A lower bound worked in full for nitrous acid (HONO) with its H–O1–N–O2 dihedral at 90°, (4e, 3o)

The model geometry is planar Cs, with these bond lengths in Å: N–O1 1.34; N–O2 1.18; O1–H 0.98. Angles: O2–N–O1 114°, H–O1–N 106°. Dihedral: H–O1–N–O2 0°. From there the two halves turn rigidly about N–O1, until the dihedral H–O1–N–O2 is 90°. H is the Coulomb Hamiltonian of 4 electrons in the 3 natural orbitals of a singlet CASSCF/cc-pVDZ solution, with 10 inner orbitals kept full.

Orbitals (main atomic weights):
1: mixed; N 2s 39%, O2 2s 23%, N 2p 21%
2: π(N–O2); O2 2p 58%, N 2p 40%
3: π*(N–O2); N 2p 55%, O2 2p 41%

With E_pq = Σ_σ a†_pσ a_qσ, and leaving out the constant energy of the nuclei and inner orbitals, H = Σ h_pq E_pq + ½ Σ (pq|rs)(E_pq E_rs − δ_qr E_ps). The integrals below, rounded to whole millihartrees (mEh), define this finite model, whose lower bounds say nothing about the continuum. Those not related to them by permutation symmetry are zero.
h₁₁ = −2378, h₂₂ = −2177, h₃₃ = −1853, h₁₂ = 2, h₁₃ = −1, h₂₃ = −51
(11|11) = 591, (22|22) = 591, (33|33) = 629, (11|22) = 509, (11|33) = 553, (22|33) = 593
(12|12) = 45, (13|13) = 77, (23|23) = 199
(11|13) = 2, (11|23) = −15, (12|13) = −10, (12|22) = −1, (12|23) = −2, (13|22) = −1, (13|33) = −1, (22|23) = 61, (23|33) = 24

Enclose its lowest singlet energy E by a trial state and a certificate short enough to check.

Energy bounds are rounded outwards (lower ones down, upper ones up), and floors on eigenvalues are rounded down. Gaps come from the printed energies.

The determinant Φ with occupations |220⟩ has E₀ = 2h₁₁ + 2h₂₂ + (11|11) + (22|22) + 4(11|22) − 2(12|12) = −5982. These orthogonal functions have its spin:
E₃₂²Φ/2, with coupling to Φ (23|23) = 199, lies −2h₂₂ + 2h₃₃ − (22|22) + (33|33) − 4(11|22) + 4(11|33) + 2(12|12) − 2(13|13) = 798 above it
E₃₁²Φ/2, with coupling to Φ (13|13) = 77, lies −2h₁₁ + 2h₃₃ − (11|11) + (33|33) − 4(11|22) + 4(22|33) + 2(12|12) − 2(23|23) = 1116 above it
On Φ and these, H − E₀ has the lower triangle [0; 199, 798; 77, 45, 1116]. The coefficients 1, −0.23, −0.06 give E ≤ −5982 − 53.3062/1.0565 ≤ −6032.45. Full CI, which is numerically exact, gives E ≤ −6032.468, so the correlation energy E₀ − E is 50.468 mEh.

On 4 electrons, H is a sum over pairs of K = (h + h′)/3 + v, where h and h′ act on the pair's two electrons and v is their repulsion. A singlet has on average 3 singlet and 3 triplet pairs. Each costs at least K's lowest eigenvalue for its spin (the D condition). The normalized pair 11 has 2×(−2378)/3 + 591 = −994.3, and 12 has (−2378 − 2177)/3 + 509 ± 45. Here are K's blocks, as rounded lower triangles, each with a floor on its eigenvalues that was proved by exact elimination.
Singlet 11, 12, 13, 22, 23, 33: [−994.3; 0.9, −964.3; 2.4, −42.0, −780.3; 45.0, −0.5, −2.8, −860.3; −14.1, −3.3, 0.7, 62.2, −551.3; 77.0, 0, −1.9, 199.0, 9.9, −606.3] ≥ −1011.5
Triplet 12, 13, 23: [−1054.3; −22.0, −934.3; −0.7, 0.7, −949.3] ≥ −1058.3
So E ≥ −3×1011.5 − 3×1058.3 = −6209.4, a gap of 351% of the correlation energy.

Holes give the Q condition. The full shell has the Fock elements F₁₁ = −2378 + 591 + 2×509 − 45 + 2×553 − 77 = 215, F₂₂ = −2177 + 591 + 2×509 − 45 + 2×593 − 199 = 374, F₃₃ = −1853 + 629 + 2×553 − 77 + 2×593 − 199 = 792, F₁₂ = 1 and F₂₃ = 14, and the energy tr(h + F) = −5027. Its 2 holes have −F for h and the same repulsion, and form one singlet pair.
Singlet 11, 12, 13, 22, 23, 33: [161.00; −1.41, −35.00; 2.83, −39.00, −377.00; 45.00, −2.83, −2.83, −157.00; −14.14, −3.00, −1.00, 66.47, −374.00; 77.00, 0, −1.41, 199.00, 14.14, −955.00] ≥ −1005.47
So E ≥ −5027 − 1005.47 = −6032.47, which is exact but for rounding, since any state of one pair is allowed.